Three lower bounds compared for a cosh-type well in three-dimensional hyperbolic space

(a) A particle in three-dimensional hyperbolic space of curvature −1 has H = −∇² + V with V = cosh²r − 6 sech⁴r (ħ²/2m = 1), where r is the distance from a fixed point. E₀ is its lowest energy. Bound E₀ by a solvable potential, by a factorization and by Temple's inequality.
(b) As in (a), with V = cosh²r − 10 sech⁴r.

Bounds are rounded outwards (lower ones down, upper ones up), and energy variances are rounded up. Gaps, percentages and ratios of misses come from the rounded numbers as printed.

(a) The ground state has no node, so work among radial states. Here ∇²ψ = ψ″ + 2ψ′ coth r, with weight sinh²r. Put y = sech²r ∈ (0, 1], so that y′ = −2y tanh r, tanh²r = 1 − y and V = 1/y − 6y².

The Pöschl–Teller potential V₀ = −391y/36 has levels eₙ = 1 − (11/6 − 2n)² for n < 11/12, and a continuum from 1. Since
  y(V − V₀ − 211/36) = 1 − 211y/36 + 391y²/36 − 6y³ = (1 − y)[6(y − 175/432)² + 479/31104] ≥ 0
min–max gives E₀ ≥ −85/36 + 211/36 = 7/2.

For real W(r), integrating ‖ψ′ + Wψ‖² by parts gives H = A†A + U, with A = d/dr + W and U = V + div W − W², where div W = W′ + 2W coth r. As A†A ≥ 0, E₀ ≥ inf U, and a number lies under U if the difference can be written with no negative term. With W = (a + by + ky²) tanh r, U = 1/y + 2a − a² + (a² − 2ab + a)y + (2ab − 2ak − b² + 3b − 2k − 6)y² + (2ak + b² − 2bk + 5k)y³ + (2bk − k²)y⁴ + k²y⁵, and inf U is largest near a = 3.53, b = −1.97 and k = 1.46. For W = (17/5 − 8y/5 + 6y²/5) tanh r,
  div W = 34/5 + 17y/5 − 36y²/5 + 6y³ and W² = 289/25 − 561y/25 + 108y²/5 − 364y³/25 + 132y⁴/25 − 36y⁵/25
  U = 1/y − 119/25 + 646y/25 − 174y²/5 + 514y³/25 − 132y⁴/25 + 36y⁵/25
  y(U − 11/3) = 1 − 632y/75 + 646y²/25 − 174y³/5 + 514y⁴/25 − 132y⁵/25 + 36y⁶/25 = (y − 1/3)²[(y − 2/3)²[(36/25)(y − 5/6)² + 117/25] + 8(y − 7/8)² + 151/1800] + (1/15)(y − 2/3)² ≥ 0
so E₀ ≥ 11/3 > 3.66.

Let E₁ be the next level in this sector. The Pöschl–Teller potential V₀ = −20y has levels eₙ = 1 − (3 − 2n)² for n < 3/2, and a continuum from 1. Since
  y(V − V₀ − 67/8) = 1 − 67y/8 + 20y² − 6y³ = (y − 1/4)²(16 − 6y) + y² ≥ 0
min–max gives E₁ ≥ 67/8. If E₁ ≥ ρ, then (H − E₀)(H − ρ) ≥ 0, so a state of mean energy η < ρ and variance σ² gives Temple's bounds η − σ²/(ρ − η) ≤ E₀ ≤ η.

For ψ = φ = (sech r)^(7/2), (H + 21/4)ψ = (1/y + 63y/4 − 6y²)φ. Averaging over the normalized φ², ⟨yⁿ⁺¹⟩/⟨yⁿ⟩ = (2n + 5)/(2(n + 4)), so ⟨1/y²⟩ = 8, ⟨1/y⟩ = 2, ⟨y⟩ = 5/8, ⟨y²⟩ = 7/16, ⟨y³⟩ = 21/64 and ⟨y⁴⟩ = 33/128. Then
  (ψ, (H + 21/4)ψ) = ⟨1/y + 63y/4 − 6y²⟩ = 2 + 315/32 − 21/8 = 295/32
  ‖(H + 21/4)ψ‖² = ⟨1/y² + 63/2 − 12y + 3969y²/16 − 189y³ + 36y⁴⟩ = 8 + 63/2 − 15/2 + 27783/256 − 3969/64 + 297/32 = 22475/256
so η = −21/4 + 295/32 = 127/32 and σ² = 22475/256 − (295/32)² = 2875/1024. Thus E₀ ≥ 127/32 − (2875/1024)/(67/8 − 127/32) = 1879/564 > 3.33.

So 3.66 ≤ E₀ ≤ 3.97, a gap of 3.5% of the zero-point energy (8.86). Numerically (uncertified) E₀ ≈ 3.857. On the same scale the lower bounds 3.50, 3.66 and 3.33 miss it by 4.0%, 2.2% and 5.9%, and the upper by 1.3%. Here the factorization comes 0.357/0.197 ≈ 1.8 times closer than the solvable potential.

(b) Put y = sech²r ∈ (0, 1], so that y′ = −2y tanh r, tanh²r = 1 − y and V = 1/y − 10y².

The Pöschl–Teller potential V₀ = −2365y/144 has levels eₙ = 1 − (31/12 − 2n)² for n < 31/24, and a continuum from 1. Since
  y(V − V₀ − 73/10) = 1 − 73y/10 + 2365y²/144 − 10y³ = (y − 3/10)²(2644/261 − 10y) + (1225/4176)(y − 96/175)² ≥ 0
min–max gives E₀ ≥ −817/144 + 73/10 = 1171/720.

With W = (a + by²) tanh r, U = 1/y + 2a − a² + (a² + a)y − (2ab + 2b + 10)y² + (2ab + 5b)y³ − b²y⁴ + b²y⁵, and inf U is largest near a = 3.28 and b = 0.402. For W = (33/10 + 2y²/5) tanh r,
  div W = 33/5 + 33y/10 − 4y²/5 + 2y³ and W² = 1089/100 − 1089y/100 + 66y²/25 − 66y³/25 + 4y⁴/25 − 4y⁵/25
  U = 1/y − 429/100 + 1419y/100 − 336y²/25 + 116y³/25 − 4y⁴/25 + 4y⁵/25
  y(U − 201/100) = 1 − 63y/10 + 1419y²/100 − 336y³/25 + 116y⁴/25 − 4y⁵/25 + 4y⁶/25 = (4/25)y⁴(y − 1/2)² + (23/5)(y² − 168y/115 + 9/20)² + (2679/11500)(y − 483/893)² + 5/14288 ≥ 0
so E₀ ≥ 201/100 = 2.01.

The Pöschl–Teller potential V₀ = −20y has levels eₙ = 1 − (3 − 2n)² for n < 3/2, and a continuum from 1. Since
  y(V − V₀ − 65/8) = 1 − 65y/8 + 20y² − 10y³ = (y − 1/4)²(15 − 10y) + 1/16 ≥ 0
min–max gives E₁ ≥ 65/8.

For ψ = φ = sech⁴r, (H + 8)ψ = (1/y + 20y − 10y²)φ. Averaging over the normalized φ², ⟨yⁿ⁺¹⟩/⟨yⁿ⟩ = 2(n + 3)/(2n + 9), so ⟨1/y²⟩ = 35/8, ⟨1/y⟩ = 7/4, ⟨y⟩ = 2/3, ⟨y²⟩ = 16/33, ⟨y³⟩ = 160/429 and ⟨y⁴⟩ = 128/429. Then
  (ψ, (H + 8)ψ) = ⟨1/y + 20y − 10y²⟩ = 7/4 + 40/3 − 160/33 = 1351/132
  ‖(H + 8)ψ‖² = ⟨1/y² + 40 − 20y + 400y² − 400y³ + 100y⁴⟩ = 35/8 + 40 − 40/3 + 6400/33 − 64000/429 + 12800/429 = 120845/1144
so η = −8 + 1351/132 = 295/132 and σ² = 120845/1144 − (1351/132)² < 0.882. Thus E₀ ≥ 295/132 − 0.882/(65/8 − 295/132) > 2.085.

So 2.085 ≤ E₀ ≤ 2.235, a gap of 1.3% of the zero-point energy (11.2). Numerically (uncertified) E₀ ≈ 2.1703. On the same scale the lower bounds 1.626, 2.010 and 2.085 miss it by 4.9%, 1.4% and 0.76%, and the upper by 0.58%. Here Temple's inequality comes 0.1603/0.0853 ≈ 1.9 times closer than the factorization.